Rydberg blockade on a 13-site patch of the kagome lattice, at detuning Δ = 1

13 atoms sit on a triangular grid of spacing 1 (dots are empty):
 .   1   .   .   .
   .   2   .   .
 3   4   5   6   7
   8   .   9   .
 .  10  11  12   .
   .  13   .   .
A radius of 1.3 blockades 18 pairs: 1–2, 2–4, 2–5, 3–4, 3–8, 4–5, 4–8, 5–6, 5–9, 6–7, 6–9, 8–10, 9–11, 9–12, 10–11, 10–13, 11–12, 11–13. No such pair may be doubly excited. In units of half the Rabi frequency, H = −Σ σˣᵢ − Δk on the allowed configurations, where k counts excited atoms and Δ = 1. Bound the lowest energy E₀.

Bounds, including those on Hψ/ψ, ⟨k⟩ and the cliques' levels, are rounded outwards (lower ones down, upper ones up). Widths come from the printed bounds.

Keeping the blockade only inside the cliques {1,2}, {3,4,8}, {5,6,9}, {7}, {10,11,13}, {12} enlarges the space, which can only lower the energy. Each clique is then a superatom whose drive grows as √size, with lowest level −(1 + √(1 + 4×3))/2 > −2.303, −(1 + √(1 + 4×2))/2 = −2 and −(1 + √(1 + 4×1))/2 > −1.619, so E₀ ≥ −3×2.303 − 2 − 2×1.619 = −12.147.

Off-diagonal elements are ≤ 0, so E₀ ≥ min Hψ/ψ for any ψ > 0 (Barta). The N(k) configurations with k excitations leave at most F(k) atoms free to be excited. Take ψ = 0.93ᵏ. Then Hψ/ψ (last column) is lowest for an excited set that leaves the most free:
k | N | such a set | its free atoms | F | −k/0.93 − k − 0.93F ≥
0 | 1 | {} | {1…13} | 13 | −12.09
1 | 13 | {1} | {3…13} | 11 | −12.31
2 | 60 | {1,7} | {3,4,5,8…13} | 9 | −12.53
3 | 122 | {1,3,7} | {5,9…13} | 6 | −11.81
4 | 111 | {1,3,5,7} | {10,11,12,13} | 4 | −12.03
5 | 39 | {1,3,5,7,12} | {10,13} | 2 | −12.24
6 | 3 | {1,3,5,7,10,12} | {} | 0 | −12.46
So this ψ gives E₀ ≥ −12.53. From above, ψ = 1ᵏ weights the rows by N×1ᵏ ≈ 1, 13, 60, 122, 111, 39, 3. The unrounded weights give ⟨k⟩ ≥ 3.312, so E₀ ≤ −(1 + 2/1)⟨k⟩ ≤ −9.93.

Now let ψ be any function of k. Barta gives E₀ ≥ −12.11 if every ratio r(k) = ψ(k+1)/ψ(k) has F(k)r(k) ≤ 12.11 − k − k/r(k−1). Rounding each down:
  r(0) = 12.11/13 → 0.931
  r(1) = (12.11 − 1 − 1/0.931)/11 → 0.912
  r(2) = (12.11 − 2 − 2/0.912)/9 → 0.879
  r(3) = (12.11 − 3 − 3/0.879)/6 → 0.949
  r(4) = (12.11 − 4 − 4/0.949)/4 → 0.973
  r(5) = (12.11 − 5 − 5/0.973)/2 → 0.985
and finally 12.11 − 6 − 6/0.985 ≈ 0.019 ≥ 0. This is a tridiagonal eigenproblem with squared off-diagonals (k+1)F(k) = 13, 22, 27, 24, 20, 12. Rayleigh's upper bound replaces F(k) by its mean (k+1)N(k+1)/N(k), giving 13, 2²×60/13 ≈ 18.5, 3²×122/60 ≈ 18.3, 4²×111/122 ≈ 14.6, 5²×39/111 ≈ 8.78, 6²×3/39 ≈ 2.77.

Or each excited atom brings its own factor:
atoms | neighbours | factor | true occupation ≈
1 | 1: {2} | 1.27 | 0.65
7 | 7: {6} | 1.29 | 0.65
3 | 3: {4,8} | 0.93 | 0.43
12 | 12: {9,11} | 1.24 | 0.61
13 | 13: {10,11} | 0.96 | 0.45
2 | 2: {1,4,5} | 0.6 | 0.04
6 | 6: {5,7,9} | 0.57 | 0.04
8 | 8: {3,4,10} | 0.93 | 0.18
10 | 10: {8,11,13} | 0.96 | 0.18
4 | 4: {2,3,5,8} | 0.51 | 0.04
5 | 5: {2,4,6,9} | 1.16 | 0.50
9 | 9: {5,6,11,12} | 0.56 | 0.04
11 | 11: {9,10,12,13} | 0.35 | 0.02
Of the 349 configurations, none is worse than the first of these three:
  {1,4,6,11} excited, none free: −4 − 1/1.27 − 1/0.51 − 1/0.57 − 1/0.35 ≥ −11.360
  {1,5,7,8,11} excited, none free: −5 − 1/1.27 − 1/1.16 − 1/1.29 − 1/0.93 − 1/0.35 ≥ −11.358
  {1,3,5,7,11} excited, none free: −5 − 1/1.27 − 1/0.93 − 1/1.16 − 1/1.29 − 1/0.35 ≥ −11.358
So E₀ ≥ −11.360, against −12.53 with one factor.

Barta's and Rayleigh's bounds, each optimized separately, with parameters counted after symmetry and widths relative to the 4.551 that driving provably gains below −6:
  ψ(k), from the two tridiagonal eigenvalues (6 parameters): [−12.1059, −9.9820], 47%
  a factor per excited atom (13 parameters, 0.1 s): [−11.3422, −10.5228], 18%
  × a function of k (18 parameters): [−11.0163, −10.5285], 11%
  × a factor per free atom (26 parameters, 0.2 s): [−10.6638, −10.5490], 2.5%
  × pair factors at distance 2 in the blockade graph (42 parameters, 0.3 s): [−10.6401, −10.5494], 2.0%
  eigenvector (all 349 configurations): [−10.5511, −10.5510]

Elsewhere ψ(k) gives [−2.92, −2.72] at Δ = −4, [−8.74, −7.22] at Δ = 0, [−16.43, −13.96] at Δ = 2 and [−120.60, −120.13] at Δ = 20. For large Δ the ends approach −6Δ − 12/Δ and −6Δ − 2.77/Δ.